Onsager's lower bound for Mo³⁵⁺

Mo³⁵⁺ (nitrogen-like molybdenum) has 7 electrons and a fixed nucleus, with H = Σᵢ(−½∇ᵢ² − 42/rᵢ) + W (continuum, nonrelativistic, atomic units), where W sums 1/rᵢⱼ over 21 pairs. Bound its lowest energy E by replacing W with a one-electron potential.

Bounds are rounded outwards (lower ones down, upper ones up). Gaps and percentages come from the printed numbers.

The Hartree–Fock determinant 1s² 2s² 2p³ ⁴S° gives E ≤ −2688.6. Its repulsion, 172.8, is a spherical Hartree energy of 224.4 less X = 51.6 for exchange and self-interaction. Dropping W leaves hydrogenic shells with 2 and 5 electrons, so E ≥ −42²(2/2 + 5/8) = −2866.5.

Smear each electron into a unit cloud ∝ exp(−|x − xᵢ|²/s²). By Newton's theorem two clouds repel by at most 1/rᵢⱼ, and the 7 clouds minus any screening charge σ have positive Coulomb energy, a square that we drop. If σ is a sum of Gaussians with charges q and radii a,

W ≥ Σᵢu(rᵢ) − D,  u(r) = Σq erf(r/√(a² + s²))/r − 1/(√(2π)s),  D = ΣΣqq′/√(π(a² + a′²)).

The electrons are now independent, so E is at least the sum of the 7 lowest levels of −½∇² − 42/r + u, less D. One Gaussian, with q = 6.64, a = 0.1 and s = 0.055, makes u = 6.64 erf(r/√0.013025)/r − 1/(0.055√(2π)) and D = 6.64²/(0.1√(2π)) ≤ 175.90. Sturm counts bound the levels from below, per electron: 1s² −826.23, 2s² −184.64, 2p³ −180.07, so E ≥ −2561.95 − 175.90 ≥ −2737.9.

Mean radii run from 0.036 to 0.15, so let each electron take, at each r, the allowed s that makes u largest. Each row refits the parameters (the first four rows start from the later ones), and its gap is measured from −2688.6.

Gaussians in σ | total charge | allowed widths | E ≥ | gap | gap/X | seconds
1 | 6.64 | 0.055 | −2737.9 | 49.3 | 0.955 | 0.9
3 | 6.99 | 0.053 | −2737.0 | 48.4 | 0.938 | 0.6
3 | 7.02 | 0.035, 0.073 | −2730.0 | 41.4 | 0.802 | 0.8
3 | 7 | 0.032, 0.056, 0.091 | −2728.2 | 39.6 | 0.767 | 0.7
1 | 6.36 | all | −2730.7 | 42.1 | 0.816 | 0.5
2 | 6.84 | all | −2726.5 | 37.9 | 0.734 | 0.7
3 | 6.97 | all | −2726.4 | 37.8 | 0.733 | 2

Of the first row's gap, more Gaussians alone remove 1.8%, free widths alone 15%, and both 23%.

With the single width 0.053, (q, a) = (1.23, 0.055), (1.98, 0.094), (3.78, 0.14) gives D ≤ 178.53 and, per electron, the lower bounds 1s² −825.24, 2s² −184.28, 2p³ −179.78, so E ≥ −2558.38 − 178.53 ≥ −2737.0.

The last row's (q, a) = (1.45, 0.035), (2.16, 0.083), (3.36, 0.16) gives D ≤ 192.78 (the unrounded sum of self-energies near 24.0, 22.4, 28.1 and cross terms near 39.2, 33.6, 45.4). At a few radii, with one term for each Gaussian and the smeared electron's self-energy last, adding the terms as rounded:

r | best s | u(r) | screened charge 42 − ru
0.02 | 0.027 | 34.6 + 27.4 + 23.2 − 14.8 = 70.4 | 40.6
0.05 | 0.037 | 24.2 + 24.3 + 22.4 − 10.8 = 60.1 | 39.0
0.1 | 0.058 | 14.0 + 18.1 + 20.0 − 6.9 = 45.2 | 37.5
0.2 | 0.11 | 7.1 + 10.4 + 14.4 − 3.6 = 28.3 | 36.3

Its lowest levels, beside those of the bare nucleus:

subshell | electrons | −42²/2n² | level ≥ | running sum
1s | 2 | −882 | −816.94 | −1633.88
2s | 2 | −221 | −182.57 | −1999.02
2p | 3 | −221 | −178.19 | −2533.59

So E ≥ −2533.59 − 192.78 ≥ −2726.4, and the gap of 37.8 is 1.4% of the upper bound's size and 22% of the repulsion. Deleting each Gaussian in turn, without refitting, costs 19, 22 and 28.

Evaluating each step in the determinant splits the gap (uncertified):

source | first row | last row
smearing | 28.55 | 18.78
square: clouds about their mean | 19.40 | 18.68
square: that mean minus σ | 0.93 | 0.01
the rest: orbital relaxation, mesh and rounding | 0.42 | 0.33

The hole energy, u minus the potential of σ, stands in for exchange. Per electron:

orbital | ⟨r⟩ | s there | exchange | hole energy | ratio
1s | 0.036 | 0.032 | −13.8 | −20.2 | 1.5
2s | 0.15 | 0.081 | −4.28 | −8.08 | 1.9
2p | 0.13 | 0.072 | −5.12 | −9.28 | 1.8

Summed over the determinant's electrons, hole energies overshoot exchange by 13 and 20 in shells n = 1 and 2. The gap is 21% of the 2p orbital's binding energy, 177.